Free energy of the hard-core lattice gas on the body-centred cubic lattice

The infinite body-centred cubic lattice has a site at each integer (x,y,z). Bonds join sites that differ by (1,0,0), (0,1,0), (0,0,1) or (1,1,1). Each site holds n = 0 or 1 particles. The Boltzmann weight has a factor (1 − nᵢnⱼ) for each bond and (1/2)^nᵢ for each site. Z sums these weights on a box of N sites with free boundaries. Bound p = lim (ln Z)/N, which is −βf per site.

Bounds are rounded outwards (lower ones down, upper ones up), and the gaps between them come from the printed numbers.

Label sublattices by x + y + z mod 2, and give the states 0, 1 independent probabilities (1, 0) on sublattice 0; (2/3, 1/3) on sublattice 1, which breaks no exclusion. By Gibbs–Bogoliubov, p is at least any state's entropy plus its mean log weight, here 0.3183 + (1/6) ln(1/2), so p ≥ 0.2027.

Order the sites by z, then y, then x, and write the weight as a product of one factor W per site, which depends on that site and on a few earlier ones, its shield. Summing over the last site turns its W into a number R(shield), and so on backwards, so each site multiplies Z by between min R and max R. Moving a positive factor from some sites in one W to their translates in another leaves p unchanged, and can make R more even. Site 0 is the origin, and its shield is the first k of 1, 2, … = (−1,0,0), (0,−1,0), (0,0,−1), (−1,−1,−1), (1,−1,0), (0,1,−1), (1,0,−1), (−1,−1,0), (−1,0,−1), (0,−1,−1), (1,1,−1), (−1,1,−1), (2,−1,0), (0,2,−1). States that break an exclusion within the shield cannot occur, and are left out.

With nothing moved, only the sites that interact with site 0 matter.
W = (1 − n₀n₁)(1 − n₀n₂)(1 − n₀n₃)(1 − n₀n₄) · (1/2)^n₀, so R(0000) = 1 + 1/2 = 3/2, and otherwise R = 1.
Hence 1 ≤ e^p ≤ 3/2, and 0.000 ≤ p ≤ 0.406.

At k = 4, move factors from 1 to 0; 2 to 0; 3 to 0 and 4 to 0.
W = (1 − n₀n₁)(1 − n₀n₂)(1 − n₀n₃)(1 − n₀n₄) · (1/2)^n₀ · (12/13)^(4n₀ − n₁ − n₂ − n₃ − n₄), so R(0000) = 1 + 0.363 = 1.363, R(0001) = R(0010) = R(0100) = R(1000) = 1.083, R(0111) = R(1011) = R(1101) = R(1110) = 1.271, R(1111) = 1.377, and otherwise R = 1.174.
Hence, rounding outwards, 1.083 ≤ e^p ≤ 1.378, and 0.079 ≤ p ≤ 0.321.

Next, arbitrary moved factors are optimized for each side separately, the lower one by a local search. The upper bound is then the Markov entropy decomposition, which replaces the entropy per site by that of a site given its shield. Gaps are relative to Δ ≈ 0.225, the midpoint of the best bounds.
k | shield states | p ≥ | p ≤ | gap/Δ | time
4 | 16 | 0.201 | 0.312 | 49% | 0.1 s
5 | 24 | 0.201 | 0.272 | 32% | 0.1 s
6 | 36 | 0.201 | 0.272 | 32% | 0.1 s
7 | 60 | 0.201 | 0.249 | 21% | 0.1 s
8 | 70 | 0.201 | 0.249 | 21% | 0.2 s
10 | 130 | 0.201 | 0.235 | 15% | 0.2 s
12 | 261 | 0.213 | 0.235 | 9.8% | 0.3 s
14 | 744 | 0.214 | 0.235 | 9.3% | 0.6 s

Adding (1,−1,0) at k = 5 divides the gap by 1.6, while adding (0,1,−1) at k = 6 doesn't change it to the digits shown. The table's lower bounds first beat the product state's at k = 12. The Bethe approximation, 0.2185, is not excluded by the bounds. At k = 12, the upper bound is 0.406 with nothing moved, 0.312 with one-site factors, 0.252 with pairs, 0.237 with triples and 0.235 with four-site factors, as with all factors.

The local distribution that attains the k = 14 upper bound has, uncertified, ⟨nᵢ⟩ = 0.154, against 0.167 in the product state. With the weight (1/2)^(nᵢ) changed to w^(nᵢ), the bounds on p are these.
w | product state ≥ | k = 12 ≥ | k = 12 ≤
1/5 | 0.091 | 0.1207 | 0.1248
1/3 | 0.143 | 0.168 | 0.179
2/5 | 0.168 | 0.187 | 0.202
1/2 | 0.202 | 0.213 | 0.235
3/5 | 0.235 | 0.236 | 0.264
2/3 | 0.255 | 0.250 | 0.283
4/5 | 0.293 | 0.276 | 0.318